Lehmann's bounds on three ¹A₁ levels of HeH₃³⁺ (triangle with a tail, R = 1.5 bohr)

Two electrons move in the continuum around fixed nuclei: H(1), H(2) and He form an equilateral triangle of side R, and H(3) is a distance R beyond He, on the line from the triangle's centre, where R = 1.5. In atomic units Ĥ = h₁ + h₂ + 1/r₁₂, with h = −∇²/2 − 1/r_H(1) − 1/r_H(2) − 2/r_He − 1/r_H(3). Energies omit the nuclear repulsion, 1/1.5 + 3·2/1.5 + 2·1/2.898 ≈ 5.357. The point group is C2v, with H(1) at (0, 0.75, −1.08), H(2) at (0, −0.75, −1.08), He at (0, 0, 0.22) and H(3) at (0, 0, 1.72). In the sector ¹A₁ (totally symmetric), the levels are E₀ ≤ E₁ ≤ …, with each multiplet counted once. Enclose the lowest few together.

Energy bounds are rounded outwards (lower ones and ρ down, upper ones up), and certified gaps are rounded up. Heights above E₀ and their percentages come from the printed bounds.

The states of h below −0.58 are counted by the eigenvalues above 1 of its Birman–Schwinger kernel. Expanding that in 2024 Sturmians, with a bound on the rest, shows that eigenvalue number 31 is at most 0.965, so there are only 30: 13×a₁ + 7×b₂ + 7×b₁ + 3×a₂. Gaussian orbitals |i⟩ approximate those, and b₂ + 3×a₁ + 2×b₁ more allow for correlation. Bounds on their residuals prove h ≥ Σ eᵢ|i⟩⟨i| − 0.58(1 − P), where P projects on all 36. These are the main ones used below, with their radius about the centre of charge, their mean inverse distance from each kind of centre (which shows where they sit) and their e:

orbital | √⟨r²⟩ | ⟨1/r_H(1)⟩ | ⟨1/r_He⟩ | ⟨1/r_H(3)⟩ | e
1a₁ | 0.867 | 0.72 | 1.98 | 0.64 | −4.026
2a₁ | 1.56 | 0.92 | 0.82 | 0.62 | −2.620
3a₁ | 2.03 | 0.49 | 0.85 | 1.03 | −2.024
4a₁ | 2.4 | 0.48 | 0.52 | 0.51 | −1.424
5a₁ | 3.1 | 0.48 | 0.45 | 0.33 | −1.221
6a₁ | 2.7 | 0.43 | 0.45 | 0.36 | −1.175

Without repulsion a configuration has its bare energy, the sum of its e. A state with an electron outside P is only known to lie above −4.026 − 0.58 = −4.606, a ceiling on every bound from these orbitals. Bazley's projection restores part of the repulsion: by Cauchy–Schwarz, 1/r₁₂ is at least the operator that is (Q r₁₂ Q)⁻¹ on a set Q of configurations and 0 elsewhere, so that replacement lowers every level.

Alone in Q, a configuration is lifted by 1/⟨r₁₂⟩, which is less than its true ⟨1/r₁₂⟩, while the others stay at their bare energies. The lowest few are:

sector | configuration | bare | ⟨r₁₂⟩ | bare + 1/⟨r₁₂⟩ | ⟨1/r₁₂⟩
¹A₁ | (1a₁)² | −4.026 − 4.026 = −8.052 | 1.092 | −7.14 | 1.24
¹A₁ | 1a₁ 2a₁ | −4.026 − 2.620 = −6.646 | 1.514 | −5.99 | 0.867
¹A₁ | 1a₁ 3a₁ | −4.026 − 2.024 = −6.050 | 1.951 | −5.54 | 0.756
¹A₁ | 1a₁ 4a₁ | −4.026 − 1.424 = −5.450 | 2.390 | −5.03 | 0.515
¹A₁ | 1a₁ 5a₁ | −4.026 − 1.221 = −5.247 | 3.063 | −4.92 | 0.450
¹A₁ | (2a₁)² | −2.620 − 2.620 = −5.240 | 1.918 | −4.72 | 0.724
¹A₁ | 1a₁ 6a₁ | −4.026 − 1.175 = −5.201 | 2.689 | −4.83 | 0.450

That projection supplies a ρ ≤ Eₙ. Take the lowest n Ritz functions ψ of K correlated Gaussians, with upper bounds λ and residuals r = (Ĥ − λ)ψ. If their matrix of (Ĥ − x)(Ĥ − ρ) has k negative eigenvalues, then at least k levels lie between x and ρ, so Eₙ₋ₖ > x. That is Lehmann's bound. Even with half its kinetic energy, h is certified to stay above −6.4. So with T the electrons' kinetic energy and any s > 0, Ĥ + c ≥ (T + s)/2 for c = 12.8 + s/2. Dividing the product by Ĥ + c gives a weighted bound, in which (ρ + c)μ takes the place of ‖r‖² when x is near λ, for a certified μ ≥ 2⟨r|(T + s)⁻¹|r⟩. For comparison, "one by one" estimates the gap from applying that to single functions from the top down, each taking as its ρ the better of the result for the level above and Bazley's bound on it.

¹A₁ has 16·17/2 (a₁⊗a₁) + 8·9/2 (b₂⊗b₂) + 9·10/2 (b₁⊗b₁) + 3·4/2 (a₂⊗a₂) = 223 configurations. With Q made from the lowest orbitals:

orbitals | size of Q | E₀ ≥ | E₁ ≥ | E₂ ≥ | E₃ ≥
1 | 1 | −7.136 | −6.646 | −6.050 | −5.450
2 | 3 | −7.123 | −6.050 | −5.971 | −5.450
3 | 4 | −7.118 | −6.050 | −5.969 | −5.450
4 | 7 | −7.084 | −5.967 | −5.476 | −5.450
6 | 10 | −7.081 | −5.964 | −5.476 | −5.450
9 | 21 | −7.075 | −5.939 | −5.473 | −5.201
13 | 34 | −7.071 | −5.937 | −5.472 | −5.026
30 | 153 | −7.059 | −5.928 | −5.448 | −5.016
33 | 183 | −7.053 | −5.920 | −5.445 | −5.010
36 | 223 | −7.014 | −5.898 | −5.406 | −5.006

Take n = 3, ρ = −5.006, s = 2 and c = 13.8. In brackets is each Ritz value's gap to its weighted lower bound, with both rounded outwards:

K | λ₀ | λ₁ | λ₂ | seconds
12 | −6.907 (0.971) | −5.800 (1.485) | −5.281 (1.495) | 0.5
24 | −6.935 (0.115) | −5.837 (0.649) | −5.330 (0.872) | 1.1
48 | −6.943 (0.024) | −5.849 (0.087) | −5.351 (0.250) | 2.6
96 | −6.9454 (0.0039) | −5.852 (0.016) | −5.355 (0.043) | 7.8
192 | −6.94570 (0.00050) | −5.8534 (0.0021) | −5.3565 (0.0056) | 27
384 | −6.945739 (0.000057) | −5.85352 (0.00022) | −5.35664 (0.00068) | 110

At K = 384, the certified gaps compare with the estimates from the matrix's diagonal alone:

level | ‖r‖²/(ρ − λ) | unweighted gap | μ(ρ + c)/(ρ − λ) | weighted gap | one by one
E₀ | 0.126/1.939739 ≈ 0.065 | 0.066 | 1.25×10⁻⁵·8.794/1.939739 ≈ 5.7×10⁻⁵ | 0.000057 | 9.1×10⁻⁵
E₁ | 0.146/0.84752 ≈ 0.17 | 0.18 | 2.02×10⁻⁵·8.794/0.84752 ≈ 0.00021 | 0.00022 | 0.00034
E₂ | 0.139/0.35064 ≈ 0.40 | 0.40 | 2.66×10⁻⁵·8.794/0.35064 ≈ 0.00067 | 0.00068 | 0.00067

level | leading configurations (uncertified) | best enclosure | height above E₀
E₀ | (1a₁)² 94% | [−6.945796, −6.945739] | —
E₁ | 1a₁ 2a₁ 93% | [−5.85374, −5.85352] | [1.091999, 1.092276] (±0.013%)
E₂ | 1a₁ 3a₁ 86%, 1a₁ 7a₁ 5% | [−5.35732, −5.35664] | [1.588419, 1.589156] (±0.023%)